Quantum bond vibrations in a C₁₃H₇⁺ skeleton with one four-membered ring, two five-membered rings and one six-membered ring

In a Su–Schrieffer–Heeger model without Coulomb terms, 12 π electrons in all, each of spin ½, move on 13 carbon atoms, bonded along 1–2–3–4–5–6–7–8–9–10–2, 1–4, 3–7, 8–13–12–11–9. The one-electron matrix h has −t on each of the 16 bonds, and each t is the coordinate of its own untruncated oscillator, with the potential (t − 1)²/κ and the quantum ω. In units of an unstrained bond's hopping, κ = 0.6 and ω = 0.1. Enclose the ground energy E, counted from the free oscillators' zero-point energy.

Bounds are rounded outwards (lower ones down, upper ones up), and both terms of a bond's energy are rounded so as to lower it. The tables' gaps come from the printed numbers.

At t = 1, det(x + h) = x¹³ − 16x¹¹ + 93x⁹ − 4x⁸ − 245x⁷ + 32x⁶ + 294x⁵ − 74x⁴ − 132x³ + 50x² + 4x − 2. The occupied Hückel levels are −2.596, −2.072, −1.577, −1.106, −0.875, −0.404, which before rounding give −17.257. A Lewis structure that doubles 1–4, 3–7, 5–6, 8–13, 9–10, 11–12, at t = 1.6, gives E ≤ −6·2.6 = −15.6.

At any geometry the electrons' energy is at least −tr|X| − μ, with X = h − μ, and tr|X| ≤ tr(A + XA⁻¹X)/2 for every matrix A > 0. That is quadratic in the t's, so H lies above a set of softened harmonic oscillators. For μ = 0 and a diagonal A, each atom adds −A/2. A bond gains −ct², with c the mean of 1/A on its two atoms, and its ground energy is −c/(1 − κc) + (ω/2)(√(1 − κc) − 1).
A = 2.2, as in McClelland's bound, gives E ≥ −13·1.1 − 16(0.625 + 0.0074) = −24.4184. Better, take A = 2 on the seven atoms with two bonds and 2.4 on the six atoms with three bonds:
three bonds of type 2–2: c = 1/2, 1 − κc = 7/10, energy −0.7143 − 0.0082
eight bonds of type 2–3: c = 11/24, 1 − κc = 29/40, energy −0.6322 − 0.0075
five bonds of type 3–3: c = 5/12, 1 − κc = 3/4, energy −0.5556 − 0.0067
So E ≥ −(7·2 + 6·2.4)/2 − 3·0.7225 − 8·0.6397 − 5·0.5623 = −24.2966.

From above, relaxing the bonds to t = 1 + κp, with p the bond order, moves the levels to −3.39, −2.74, −2.08, −1.56, −1.21, −0.75, at an elastic cost of 3.127. From the unrounded levels, that determinant gives E ≤ −20.327, and mixing in states with one phonon and one electron–hole pair gives E ≤ −20.382 (30 ms). The unrounded levels' HOMO–LUMO gap goes from 0.163 to 0.611. The tables give upper minus lower bound relative to the upper bound's gain over Hückel, here 3.125. The choice A = |X|, with μ at the Fermi level, makes the inequality exact at one geometry. At the relaxed one its diagonal is 1.60, 2.00, 1.87, 1.96, 1.78, 1.70, 2.08, 2.01, 2.05, 1.73, 1.68, 1.78, 1.65. The first two rows are worked above, and each later bound is a separate certificate with a full matrix A.
A | E ≥ | gap
a number | −24.4184 | 129%
by number of bonds | −24.2966 | 125%
|X| with every t ≈ 1.32 | no bound: the oscillators are unstable | undefined
|X| at the relaxed geometry | −20.657 | 8.8%
optimized (20 ms) | −20.632 | 8.0%

At the relaxed geometry the comparison potential touches the true one and is convex, so for classical nuclei that geometry is the global minimum (to 10⁻⁶ in energy). The optimized A leaves frequencies of 0.36, 0.37, 0.48, 0.52, 0.56, 0.60, 0.61, 0.65, 0.68, 0.69, 0.72, 0.77, 0.78, 0.83, 0.84, 0.87 times ω. Against the determinant it loses 0.305, 6.5% of that in the potential's minimum and 93.5% in zero-point energy, while the phonon admixture gains 0.055. Uncertified:
bonds | Hückel p | relaxed t | mean t in the lower bound
1–2 | 0.42 | 1.26 | 1.26
1–4 | 0.63 | 1.40 | 1.38
2–3 | 0.60 | 1.37 | 1.33
2–10 | 0.45 | 1.25 | 1.29
3–4 | 0.16 | 1.05 | 1.10
3–7 | 0.63 | 1.38 | 1.37
4–5 | 0.65 | 1.38 | 1.35
5–6 | 0.61 | 1.38 | 1.40
6–7 | 0.55 | 1.33 | 1.31
7–8 | 0.40 | 1.22 | 1.25
8–9 | 0.44 | 1.24 | 1.24
8–13 | 0.70 | 1.45 | 1.40
9–10 | 0.71 | 1.46 | 1.42
9–11 | 0.41 | 1.20 | 1.24
11–12 | 0.79 | 1.51 | 1.45
12–13 | 0.49 | 1.25 | 1.30

one change | range of relaxed t | E ≥, relaxed A | E ≥, optimized A | E ≤ | gap
ω = 0.03 | as above | −20.427 | −20.424 | −20.345 | 2.6%
ω = 0.3 | as above | −21.316 | −21.147 | −20.474 | 21%
ω = 0.5 | as above | −21.974 | −21.594 | −20.550 | 32%
ω = 1 | as above | −23.620 | −22.567 | −20.697 | 54%
κ = 0.1 | 1.01 to 1.08 | −17.848 | −17.842 | −17.773 | 13%
κ = 0.2 | 1.03 to 1.16 | −18.421 | −18.409 | −18.291 | 11%
κ = 0.3 | 1.04 to 1.25 | −18.984 | −18.968 | −18.811 | 10%
κ = 1.2 | 1.02 to 2.07 | unstable | −23.993 | −23.588 | 6.4%
κ = 1.5 | 0.99 to 2.37 | unstable | −25.718 | −25.220 | 6.3%